Ground-state bootstrap of two planar rotors with dipole-like coupling

The angles φⱼ have period 2π, and nⱼ = −i ∂/∂φⱼ has no cut-off. H = n₁² + n₂² + V, with
  V = cos 2φ₁ − 1.5 cos(φ₁ + φ₂) − 0.5 cos(φ₁ − φ₂) + cos 2φ₂.
Bound the ground energy E₀ on both sides.

Bounds are rounded outwards (lower ones down, upper ones up). Gaps and growth factors come from the printed numbers.

The ground state is invariant under (φ₁, φ₂) → (−φ₁, −φ₂), (φ₁, φ₂) → (φ₁ + π, φ₂ + π) and (φ₁, φ₂) → (φ₂, φ₁). For an angle θ, write i[H, θ] = 2κm with [θ, m] = i, and V′ = i[m, V]. The stationarity of m sin tθ is the recursion 2κt⟨m cos tθ m⟩ = ⟨V′ sin tθ⟩ − ½κt³⟨cos tθ⟩. For instance, at t = 1:
  θ = 2φ₁: κ = 4, m = 0.5n₁, V′ = −sin 2φ₁ + 0.75 sin(φ₁ + φ₂) + 0.25 sin(φ₁ − φ₂)
    ⟨m cos θ m⟩ = (−4 − 16⟨cos 2φ₁⟩ + ⟨cos(φ₁ + φ₂)⟩ + 3⟨cos(φ₁ − φ₂)⟩ + 4⟨cos 4φ₁⟩ − 3⟨cos(3φ₁ + φ₂)⟩ − ⟨cos(3φ₁ − φ₂)⟩)/64
  θ = φ₁ + φ₂: κ = 2, m = 0.5n₁ + 0.5n₂, V′ = −sin 2φ₁ + 1.5 sin(φ₁ + φ₂) − sin 2φ₂
    ⟨m cos θ m⟩ = (3 − 4⟨cos(φ₁ + φ₂)⟩ − 4⟨cos(φ₁ − φ₂)⟩ + 2⟨cos(3φ₁ + φ₂)⟩ − 3⟨cos(2φ₁ + 2φ₂)⟩ + 2⟨cos(φ₁ + 3φ₂)⟩)/16
  θ = φ₁ − φ₂: κ = 2, m = 0.5n₁ − 0.5n₂, V′ = −sin 2φ₁ + 0.5 sin(φ₁ − φ₂) + sin 2φ₂
    ⟨m cos θ m⟩ = (1 − 4⟨cos(φ₁ + φ₂)⟩ − 4⟨cos(φ₁ − φ₂)⟩ + 2⟨cos(3φ₁ − φ₂)⟩ − ⟨cos(2φ₁ − 2φ₂)⟩ + 2⟨cos(φ₁ − 3φ₂)⟩)/16

For a real periodic F, H is the local energy ε = (H exp F)/exp F plus a positive form in the operators ∂ⱼ − ∂ⱼF. Take
  F = −0.15 cos 2φ₁ + 0.47 cos(φ₁ + φ₂) − 0.09 cos(φ₁ − φ₂) − 0.15 cos 2φ₂
  ∂₁F = 0.3 sin 2φ₁ − 0.47 sin(φ₁ + φ₂) + 0.09 sin(φ₁ − φ₂)
  ∂₂F = −0.47 sin(φ₁ + φ₂) − 0.09 sin(φ₁ − φ₂) + 0.3 sin 2φ₂
  ε = −0.319 + 0.4 cos 2φ₁ − 0.614 cos(φ₁ + φ₂) − 0.398 cos(φ₁ − φ₂) + 0.4 cos 2φ₂ + 0.045 cos 4φ₁ − 0.141 cos(3φ₁ + φ₂) + 0.027 cos(3φ₁ − φ₂) + 0.2209 cos(2φ₁ + 2φ₂) + 0.0081 cos(2φ₁ − 2φ₂) − 0.141 cos(φ₁ + 3φ₂) + 0.027 cos(φ₁ − 3φ₂) + 0.045 cos 4φ₂
A sum of squares proves ε ≥ −0.93, so E₀ ≥ −0.93.

At level L, an operator O combines products of up to L of V's exponentials, and of up to L − 1 with one nⱼ. Every state has ⟨O†O⟩ ≥ 0, and the ground state is stationary and has ⟨O†[H, O]⟩ ≥ 0 too. The least and greatest ⟨H⟩ that they allow bound E₀, by exactly checked semidefinite duals. The gap is from the lower bound to the best trial energy, relative to the energy gained from V, −E₀ ≈ 0.655.

L | operators | lower, from ⟨O†O⟩ alone | lower | upper | gap | seconds
1 | 11 | −0.857 | −0.756 | none | 0.15 | 0.1
2 | 43 | −0.6612 | −0.65510 | 0.612 | 5.0×10⁻⁴ | 0.4
3 | 99 | −0.65491 | −0.654770253 | 0.330 | 3.1×10⁻⁸ | 3

Trial states give E₀ ≤ −0.419 (a product state) and E₀ ≤ −0.654770233 (all |nⱼ| ≤ 15). With constraints left out at level 2:

restriction | lower | distance from the best trial energy grows by
no exponential multiplies an nⱼ | −0.674 | ×58
only multiples of one term's angle | −0.6568 | ×6.2
⟨O†[H, O]⟩ ≥ 0 only at level 1, stationarity kept | −0.6598 | ×15
no new operator uses 2φ₁ or 2φ₂ | −0.680 | ×77
no new operator uses φ₁ − φ₂ | −0.6566 | ×5.5

The constraints bound other means too. The last two columns are uncertified.

mean of | certified at level 2, with ⟨H⟩ ≤ the trial energy | an optimum of ⟨O†O⟩ ≥ 0 at level 1 | product state
cos(φ₁ − φ₂) | [−0.271, −0.251] | −0.42 | −0.51
cos(φ₁ + φ₂) | [0.550, 0.564] | 0.60 | 0.51
cos 2φ₁ | [−0.2503, −0.2420] | −0.37 | −0.36
n₁² | [0.265, 0.277] | 0.29 | 0.41
n₁n₂ | [0.1546, 0.1608] | 0.11 | 0 within 10⁻⁴

The mean of −0.5 cos(φ₁ − φ₂) is provably positive, so that term is frustrated. Second-order perturbation theory gives −0.875, which is provably too low.